Raising a lower bound with batches of operators: one N–O σ bond and one lone pair of nitrous acid with its O1–N bond stretched to 1.85 Å

Nitrous acid (HNO₂, SMILES ON=O, with its heavy atoms numbered from the left), with its O1–N bond stretched from 1.33 to 1.85 Å. We keep 4 electrons in 5 localized RHF/def2-SVP orbitals, and freeze the other 20. Filled in the mean field: 1 = σ(O1–N), 2 = p(O1). Empty: 3 = σ*(O1–N), 4 = outer p(O1), 5 = outer sp(O1). Outer orbitals lie beyond the valence shells.

Let a_p and b_p remove an up and a down electron from orbital p, and E_pq = a_p†a_q + b_p†b_q. Then H = Σ h_pq E_pq + ½ Σ (pq|rs) (E_pq E_rs − δ_qr E_ps) is defined by these rounded integrals, with h_pq = h_qp and (pq|rs) = (qp|rs) = (rs|pq). Any others are set to zero. That can drop small repulsion integrals, apart from their mean field, which we add to h. With that and the rounding, this H is only a model of the active space. Energies are in millihartree.
h11 = −2234, h22 = −2299, h33 = −1654, h44 = −896, h55 = −772, h13 = −410, h15 = 289, h24 = 422, h35 = 311
(11|11) = 592, (11|22) = 541, (11|33) = 538, (11|44) = 484, (11|55) = 539, (22|22) = 753, (22|33) = 449, (22|44) = 648, (22|55) = 586, (33|33) = 569, (33|44) = 410, (33|55) = 461, (44|44) = 594, (44|55) = 534, (55|55) = 580
(12|12) = 28, (13|13) = 192, (14|14) = 13, (15|15) = 85, (23|23) = 17, (24|24) = 155, (25|25) = 18, (34|34) = 10, (35|35) = 90, (45|45) = 30
(11|13) = 58, (11|15) = −85, (11|24) = −113, (11|35) = −92, (22|13) = 186, (22|15) = −104, (22|24) = −201, (22|35) = −139, (33|13) = −36, (33|15) = −85, (33|24) = −92, (33|35) = −43, (44|13) = 149, (44|15) = −88, (44|24) = −161, (44|35) = −118, (55|13) = 147, (55|15) = −103, (55|24) = −142, (55|35) = −129
(12|14) = −5, (12|23) = 20, (12|25) = −5, (12|34) = −11, (12|45) = 25, (13|15) = −53, (13|24) = −85, (13|35) = −103, (14|23) = −8, (14|25) = 14, (14|34) = 8, (14|45) = −3, (15|24) = 83, (15|35) = 69, (23|25) = −7, (23|34) = −9, (23|45) = 17, (24|35) = 84, (25|34) = 10, (25|45) = −3, (34|45) = −10

E₀ is the lowest energy of this finite-basis H for N↑ = 2 up and N↓ = 2 down electrons. Write u_p = a_p†a_p and d_p = b_p†b_p for the occupations. ⟨H⟩ is linear in the moments, the expectation values of normal-ordered products, which make up the reduced density matrices (RDMs). As H is real, we can take the state to be real, so that a product and its adjoint have the same moment. We also average every state over exchanging up and down, so that ⟨d1⟩ = ⟨u1⟩ and so on. Minimizing ⟨H⟩ over all values of the moments that meet a chosen set of necessary conditions is a semidefinite program, and gives a lower bound (the variational 2-RDM method, or bootstrap).

The N-representability conditions that we impose are:
- Sum rules: ⟨(N↑ − 2)X⟩ = ⟨(N↓ − 2)X⟩ = 0, where X is 1, a_p†a_q or b_p†b_q.
- Box bounds: a product of occupations has a moment between 0 and 1, and any other moment is within ±0.5.
- ⟨A†A⟩ ≥ 0 for each single operator A that is a product of one or two creators or annihilators.
- The square O†O has ⟨O†O⟩ ≥ 0 for every real combination O of the operators in a chosen basis, so that their moment matrix ⟨A†B⟩ is positive semidefinite. It has a block for each way of changing N↑ and N↓, up to exchanging them: a†a (with b†b and 1), a†b, aa, ba, a†a†, a†b†, a and a†. Complete blocks give the P (pair), Q (hole pair) and G (particle–hole) conditions.

This H is small enough to diagonalize, so we do that first. To make a trial state, we take the main kets of the exact lowest state, and optimize and round their amplitudes. This trial state, which we don't normalize, gives an upper bound. In its kets, pq creates the singlet pair a_p†b_q† + a_q†b_p†, and pp creates a_p†b_p†.
ψ = 500|11 22⟩ − 113|22 33⟩ − 28|11 44⟩ − 16|13 22⟩ + 13|13 24⟩ − 11|15 22⟩ + 11|22 35⟩ − 9|15 24⟩ − 8|11 33⟩ − 8|22 55⟩ + 8|33 44⟩ − 4|12 34⟩ + 4|24 35⟩ + 3|11 35⟩ + 3|12 45⟩ − 2|35 44⟩
Its energy is U ≈ −5686.301, and its correlation energy, counted from its first ket, is 73. The orbitals hold 1.89, 1.99, 0.10, 0.01 and 0.00 electrons, each rounded separately. By the gap we mean U minus the lower bound, and by a gain or loss a rise or fall of the lower bound. We also solve with complete blocks beforehand, and use that bound and E₀ to judge our progress and decide when to stop.

We start from the 103 operators that come nearest to annihilating ψ, and add 7 by a quick search that, after each solve, takes the candidate with the highest estimated gain per operator. That gives this basis:
Block a†a: all but the constant, u1, u2, a4†a1, a5†a1, d1, d2, b3†b1, b3†b2, b4†b1, b4†b2, b5†b1 and b5†b2
Block a†b: all but a1†b2, a1†b3, a3†b1, a3†b2, a4†b1, a4†b3, a5†b1, a5†b2 and a5†b3
Block aa: all but a2a1 and a3a2
Block ba: all but b2a1, b1a2, b2a2, b3a2, b2a3 and b3a3
Block a†a†: all but a3†a4†, a3†a5† and a4†a5†
Block a†b†: all but a3†b4†, a3†b5†, a4†b3†, a4†b4†, a4†b5†, a5†b3†, a5†b4† and a5†b5†
Block a: a3, a4, a5
Block a†: a1†, a2†
The bound is then −5733.3.

For a large molecule, one solve for each operator is too slow, so here we add batches of up to 6. A candidate is an operator or small group that would give its block a negative eigenvalue at the minimizer, and its square is that of the lowest eigenvector. In each round we shortlist up to 80 candidates, by cheap estimates that use ψ. Choices are made before rounding, and ties or very near ties are broken arbitrarily. Gains, losses and computed bounds follow from the rounded gaps, so a very small gain or loss shows as zero. Moments, matrix entries, weights and other diagnostics are each rounded from unrounded values, so they can disagree in the last digits, or show as zero when small. Numbers are computed in floating point unless they are called proved. Proved bounds are rounded outwards, and the windows between them come from the printed numbers, as do percentages. By the minimizer we mean the optimal moments, taken near their analytic centre if they aren't unique.

If a square averages to −v at the minimizer, forcing it up to zero should raise the bound by about kv²/2, where k is its stiffness. A new operator often gains more than that, since it allows other squares too. One extra solve gives the stiffness of every square: 1/k = gᵀ(∇²Φ)⁻¹g, where g is the gradient of that average with respect to the independent moments, and Φ = −μ Σ log det is the interior-point solver's barrier, summed over the blocks and scalar inequalities, at the central path's point with μ = gap/200.

Candidates can overlap, if they push the minimizer the same way. With C_ij = g_iᵀ(∇²Φ)⁻¹g_j, the overlap of two is C_ij/√(C_ii C_jj), and a batch's joint estimate is the maximum of w·v − wᵀCw/2 over weights w ≥ 0. We fill batches in several ways: by violation per operator, by estimate per operator, by whatever adds most to the joint estimate per operator, and by estimate within each of the two most promising blocks, if that gives a full batch that is new. We then solve again for each batch and keep the best. The gains of single candidates and pairs are shown only for comparison, and the pairs are mostly those with the lowest and highest overlaps.

The dual solution is a certificate: it writes ⟨H⟩ as the bound plus nonnegative terms, such as weighted squares. A term's slack is its value in ψ, so the slacks add up to the gap and show where the bound, or ψ, falls short. In a tight certificate, an operator's square can therefore have a large weight only if the operator nearly annihilates ψ. A certificate's split into squares isn't unique, so squares that we quote in different places can come from different splits.

Round 1. The gap is 47.0.
Slack in each block or other part of the certificate, leaving out any that rounds to zero: a†a 34.0, a†b 3.5, aa 1.1, ba 6.3, a†b† 2.1.
Terms with most slack, taking at most one from each block: the square of b1†b5 + 0.87 b2†b4 + 0.53 a1†a5 − 0.53 b1†b3 + … with weight 668 has 18; the square of b5a5 − 0.17 b5a3 − 0.17 b3a5 + 0.16 b4a4 + … with weight 710 has 5.
The off-diagonal moments that lower the minimizer's energy most, relative to ψ, are ⟨a1†b2†b4a5⟩ = −0.08 (−0.02 in ψ; coefficient 332 in ⟨H⟩, counting every term with this moment), ⟨a1†a2†a4a3⟩ = 0.08 (0.02 in ψ; coefficient −308 in ⟨H⟩), ⟨a1†a2†a5a4⟩ = 0.07 (0.02 in ψ; coefficient −276 in ⟨H⟩) and ⟨d2a2†a4⟩ = 0.014 (−0.001 in ψ; coefficient −804 in ⟨H⟩).
The candidates in any of the batches:
add | lowest eigenvector of the enlarged matrix | eigenvalue −v | eigenvector's square in ψ | k | kv²/2 | gain
u1 | 0.6 b1†b3 + 0.4 b1†b5 + 0.4 a1†a5 + 0.06 u1 + … | −0.0028 | 0.0052 | 96000 | 0.4 | 1.1
a5†a1 | 0.6 b2†b4 + 0.5 b1†b5 + 0.5 a2†a4 + 0.1 a5†a1 + … | −0.019 | 0.015 | 44000 | 7.9 | 13.6
b3†b1 | 0.6 a1†a3 − 0.6 b2†b4 + 0.3 b1†b3 + 0.2 b3†b1 + … | −0.017 | 0.013 | 43000 | 6.2 | 7.2
b3†b2 | 0.7 a1†a4 − 0.6 b1†b4 − 0.2 a2†a5 − 0.1 b3†b2 + … | −0.013 | 0.023 | 8800 | 0.7 | 1.7
b4†b2 | 0.5 b1†b3 − 0.5 b1†b5 − 0.4 a2†a4 − 0.1 b4†b2 + … | −0.019 | 0.017 | 70000 | 13 | 15.4
b5†b1 | 0.6 b2†b4 + 0.5 a2†a4 + 0.5 a1†a5 + 0.1 b5†b1 + … | −0.016 | 0.016 | 42000 | 5.4 | 9.8
b5†b2 | 0.6 a1†a4 − 0.6 b1†b4 + 0.3 a2†a5 + 0.1 b5†b2 + … | −0.0077 | 0.020 | 37000 | 1.1 | 1.7
b2a1 | 0.8 b4a5 + 0.4 b5a4 − 0.3 b3a4 + 0.1 b2a1 + … | −0.0089 | 0.0094 | 25000 | 1.0 | 2.0
b1a2 | 0.8 b5a4 + 0.4 b4a5 − 0.3 b4a3 + 0.1 b1a2 + … | −0.0089 | 0.0094 | 25000 | 1.0 | 2.0
b2a2 | 0.8 b4a4 + 0.5 b5a5 + 0.1 b2a2 − 0.1 b4a2 + … | −0.011 | 0.0083 | 17000 | 1.0 | 2.6
b3a2 | 0.6 b1a4 + 0.5 b5a4 + 0.4 b4a1 + 0.2 b3a2 + … | −0.0014 | 0.0023 | 67000 | 0.1 | 0.2
b2a3 | 0.6 b4a1 + 0.5 b4a5 + 0.4 b1a4 + 0.2 b2a3 + … | −0.0014 | 0.0023 | 67000 | 0.1 | 0.2
b3a3 | 0.7 b3a3 + 0.5 b5a5 − 0.2 b3a1 − 0.2 b1a3 + … | −0.044 | 0.0027 | 4000 | 3.9 | 10.8
a5†b5† | 0.9 a1†b1† + 0.4 a2†b2† + 0.2 a3†b3† + 0.09 a5†b5† + … | −0.0085 | 0.0093 | 43000 | 1.6 | 2.3
Some pairs of them:
one | other | overlap | gain from both
u1 | b3†b1 | −0.37 | 10.0
b3†b1 | b3a2 | −0.03 | 7.3
b2a1 | b1a2 | 1.00 | 3.8
b3a2 | b2a3 | 1.00 | 0.3
The batches:
filled by | candidates | sum of estimates | joint estimate | gain
most violated | b3a3; b4†b2; a5†a1; b3†b1; b5†b1; b3†b2 | 37.1 | 25 | 39.9
highest estimates | b4†b2; a5†a1; b3†b1; b5†b1; b3a3; a5†b5† | 38.0 | 25 | 39.9
best joint estimate | b4†b2; a5†a1; b3†b1; u1; b3a3; b2a2 | 32.4 | 27 | 39.2
block a†a only | b4†b2; a5†a1; b3†b1; b5†b1; b5†b2; b3†b2 | 34.3 | 24 | 32.9
block ba only | b3a3; b2a2; b2a1; b1a2; b3a2; b2a3 | 7.1 | 5.5 | 17.7
We keep a5†a1, b3†b1, b3†b2, b4†b2, b5†b1 and b3a3. To see why a2†a4 and b4†b2 go together, note that a2†a4|11 44⟩ = b4†b2|11 22⟩. These kets have amplitudes −28 and 500 in ψ, so they cancel in a2†a4 + 0.056 b4†b2. Its square averages to 0.0027 in ψ, against 0.0059 for a2†a4 alone.

Round 2. The gap is 7.08.
The candidates in any of the batches:
add | eigenvector | −v | in ψ | k | kv²/2 | gain
1 | 0.5 a1†a3 + 0.5 b1†b3 + 0.4 a1†a5 + 0.06 + … | −0.0021 | 0.00055 | 54000 | 0.12 | 0.28
u1 | 0.5 b1†b5 + 0.5 a1†a5 + 0.5 b1†b3 + 0.06 u1 + … | −0.0021 | 0.00053 | 60000 | 0.13 | 0.40
u2 | 0.5 b1†b3 + 0.5 a1†a3 + 0.4 a1†a5 + 0.06 u2 + … | −0.0022 | 0.00061 | 49000 | 0.12 | 0.27
u2, d1 | 0.3 u2 − 0.3 b2†b4 − 0.3 d1 + 0.3 u4 + … | −0.0039 | 0.00091 | 97000 | 0.74 | 1.89
a4†a1 | 0.7 b2†b5 + 0.4 b1†b4 − 0.4 a2†a5 + 0.06 a4†a1 + … | −0.0022 | 0.0025 | 150000 | 0.36 | 0.62
d2 | 0.5 a1†a3 + 0.5 b1†b3 + 0.4 b1†b5 + 0.06 d2 + … | −0.0022 | 0.00061 | 49000 | 0.12 | 0.27
b4†b1 | 0.6 a2†a5 − 0.5 b2†b5 + 0.4 a1†a4 + 0.06 b4†b1 + … | −0.0020 | 0.0020 | 150000 | 0.30 | 0.45
a1†b3, a3†b1 | 0.8 a2†b4 − 0.6 a1†b3 + 0.2 a2†b2 + 0.2 a3†b1 + … | −0.0070 | 0.0016 | 4500 | 0.11 | 0.50
a2a1 | 0.7 a5a2 + 0.6 a5a4 + 0.4 a4a1 − 0.04 a2a1 + … | −0.0010 | 0.00023 | 540000 | 0.27 | 0.45
b2a2 | 0.8 b4a4 + 0.4 b3a3 + 0.3 b5a5 + 0.08 b2a2 + … | −0.0052 | 0.0013 | 50000 | 0.68 | 0.74
a4†b4† | 0.9 a2†b2† + 0.4 a1†b1† − 0.1 a2†b4† + 0.07 a4†b4† + … | −0.0041 | 0.0015 | 100000 | 0.84 | 0.66
Some pairs of them:
one | other | overlap | gain from both
1 | d2 | 0.99 | 1.78
u2 | d2 | 1.00 | 0.54
a2a1 | a4†b4† | −0.32 | 1.20
b2a2 | a4†b4† | −0.01 | 1.42
The batches:
filled by | candidates | sum of estimates | joint estimate | gain
most violated | b2a2; a4†b4†; a1†b3, a3†b1; u2; a4†a1 | 2.11 | 2.2 | 2.80
highest estimates | a4†b4†; b2a2; a4†a1; u2, d1; b4†b1 | 2.92 | 2.6 | 3.88
best joint estimate | a4†b4†; a2a1; b2a2; u2, d1; d2 | 2.65 | 3.4 | 3.64
block a†a only | a4†a1; u2, d1; b4†b1; u1; 1 | 1.65 | 1.4 | 2.86
We keep u2, a4†a1, d1, b4†b1, b2a2 and a4†b4†. Note that d1|11 22⟩ = u2|11 22⟩. So this ket of ψ is annihilated by d1 − u2. Its square averages to 0.056 in ψ, against 0.95 for d1 alone. The new certificate has u2 in the square of b1†b3 − 0.65 a2†a4 − 0.56 a1†a5 + 0.36 u2 − 0.33 d1 + …, with weight 355.

Round 3. The gap is 3.20.
Slack by part: a†a 2.08, a†b 0.15, aa 0.49, ba 0.33, a†b† 0.15.
Terms with most slack: the square of b2†b5 + 0.83 b1†b4 + 0.4 a4†a5 − 0.3 b4†b5 + … with weight 271 has 0.6; the square of a5a2 + 0.63 a4a1 − 0.24 a4a3 − 0.08 a5a4 with weight 684 has 0.31; the square of a1†b5 + 0.93 a5†b5 − 0.65 a3†b5 + 0.41 a1†b1 + … with weight 215 has 0.14.
The candidates in any of the batches:
add | eigenvector | −v | in ψ | k | kv²/2 | gain
b5†b2 | 0.6 a1†a4 − 0.6 b1†b4 + 0.3 a2†a5 + 0.025 b5†b2 + … | −0.00036 | 0.0015 | 630000 | 0.04 | 0.06
a1†b3, a3†b1 | 0.7 a2†b4 − 0.7 a1†b3 + 0.2 a3†b1 + 0.08 a3†b5 + … | −0.0090 | 0.0017 | 6100 | 0.25 | 0.44
a3†b1 | 0.8 a2†b4 + 0.3 a3†b5 + 0.3 a3†b3 + 0.06 a3†b1 + … | −0.0028 | 0.0011 | 50000 | 0.20 | 0.35
a5†b1 | 0.6 a1†b5 + 0.6 a2†b4 − 0.3 a3†b5 − 0.021 a5†b1 + … | −0.00017 | 0.00024 | 1000000 | 0.01 | 0.04
a2a1 | 0.8 a5a2 + 0.5 a4a1 + 0.4 a5a4 − 0.03 a2a1 + … | −0.00066 | 0.00020 | 1700000 | 0.37 | 0.49
b2a1 | 0.7 b3a4 + 0.4 b5a2 − 0.4 b2a5 − 0.06 b2a1 + … | −0.0016 | 0.0013 | 63000 | 0.08 | 0.22
b2a1, b1a2 | 0.7 b4a3 + 0.7 b3a4 − 0.2 b5a4 − 0.2 b4a5 + … | −0.0041 | 0.0018 | 17000 | 0.14 | 0.28
b1a2 | 0.7 b4a3 + 0.4 b2a5 − 0.4 b5a2 − 0.06 b1a2 + … | −0.0016 | 0.0013 | 63000 | 0.08 | 0.22
a3†b4†, a4†b3† | 0.6 a1†b2† + 0.6 a2†b1† + 0.4 a2†b3† + 0.4 a3†b2† + … | −0.0013 | 0.0027 | 20000 | 0.02 | 0.02
a3†b5†, a5†b5† | 0.9 a1†b1† + 0.4 a2†b2† + 0.2 a3†b3† + 0.2 a3†b1† + … | −0.0011 | 0.0010 | 240000 | 0.15 | 0.11
Some pairs of them:
one | other | overlap | gain from both
b5†b2 | a1†b3, a3†b1 | 0.16 | 0.47
a1†b3, a3†b1 | b2a1, b1a2 | 0.69 | 0.61
a3†b1 | a5†b1 | −0.20 | 0.49
b2a1 | b1a2 | 1.00 | 0.28
The batches:
filled by | candidates | sum of estimates | joint estimate | gain
most violated | a1†b3, a3†b1; b2a1, b1a2; a3†b4†, a4†b3† | 0.41 | 0.25 | 0.61
highest estimates | a2a1; a3†b1; b2a1; b1a2; a3†b5†, a5†b5† | 0.88 | 0.64 | 0.90
best joint estimate | a2a1; a3†b1; a3†b5†, a5†b5†; a5†b1; b5†b2 | 0.77 | 0.70 | 0.98
We keep b5†b2, a3†b1, a5†b1, a2a1, a3†b5† and a5†b5†.

With 18 operators added, the bound is −5688.525 and the gap is 2.224. We stop here, because little is left to gain in this way.

To judge what completing one block would gain, we can add up kv²/2 over the negative eigenvectors that it would have at the last minimizer:
block | lowest eigenvalue | Σ kv²/2 | gain
a†a | −0.00011 | 0.004 | 0.011
a†b | −0.00076 | 0.031 | 0.117
aa | −0.000024 | 0.003 | 0.010
ba | −0.0019 | 0.071 | 0.170
a†a† | 0.0009 | 0 | 0.000
a†b† | −0.00060 | 0.029 | 0.055
Completing every block, which gives all of P, Q and G, would leave a gap of 1.891. Adding the T1 and T2 conditions as well, ⟨O†O + OO†⟩ ≥ 0 for every cubic O, would leave 0.285.

The sum-of-squares certificate for the conditions that we chose, rounded to rational numbers and verified in exact arithmetic, proves E₀ ≥ −5688.525. These are some of its main squares:
weight | operator | slack
780 | b2†b4 + 0.61 b1†b5 + 0.56 a2†a4 + 0.19 a1†a5 + … | 0.25
435 | a2†a4 − 0.52 b1†b5 + 0.4 a1†a5 − 0.39 a1†a3 + … | 0.24
296 | b1†b3 − 0.43 a1†a5 − 0.33 b3†b5 + 0.3 a1†a3 + … | 0.27
265 | b1†b5 + 0.8 a1†a5 − 0.57 a1†a3 + 0.43 a3†a5 + … | 0.13
143 | b3a3 + 0.65 b5a3 + 0.65 b3a5 − 0.45 b3a1 + … | 0.03
71 | a1†b1† − 0.25 a1†b3† + 0.25 a3†b1† + 0.23 a3†b3† + … | 0.06
Since b2†b4 takes an electron from the nearly empty outer p(O1), it nearly annihilates ψ, and its square averages to only 0.0059 there.
Since a2†a4 takes an electron from the nearly empty outer p(O1), it nearly annihilates ψ, and its square averages to only 0.0059 there.
Note that a1†b1†|22 33⟩ = a3†b3†|11 22⟩. These kets have amplitudes −113 and 500 in ψ, so they cancel in a1†b1† + 0.23 a3†b3†. Its square averages to 0.0016 in ψ, against 0.050 for a1†b1† alone.

With the trial state, we have proved −5688.525 ≤ E₀ ≤ −5686.300, a window of 2.225, or 3.0% of ψ's correlation energy. Our earlier diagonalization gave E₀ ≈ −5686.545, so the lower bound is off by 1.980 and the upper by 0.245.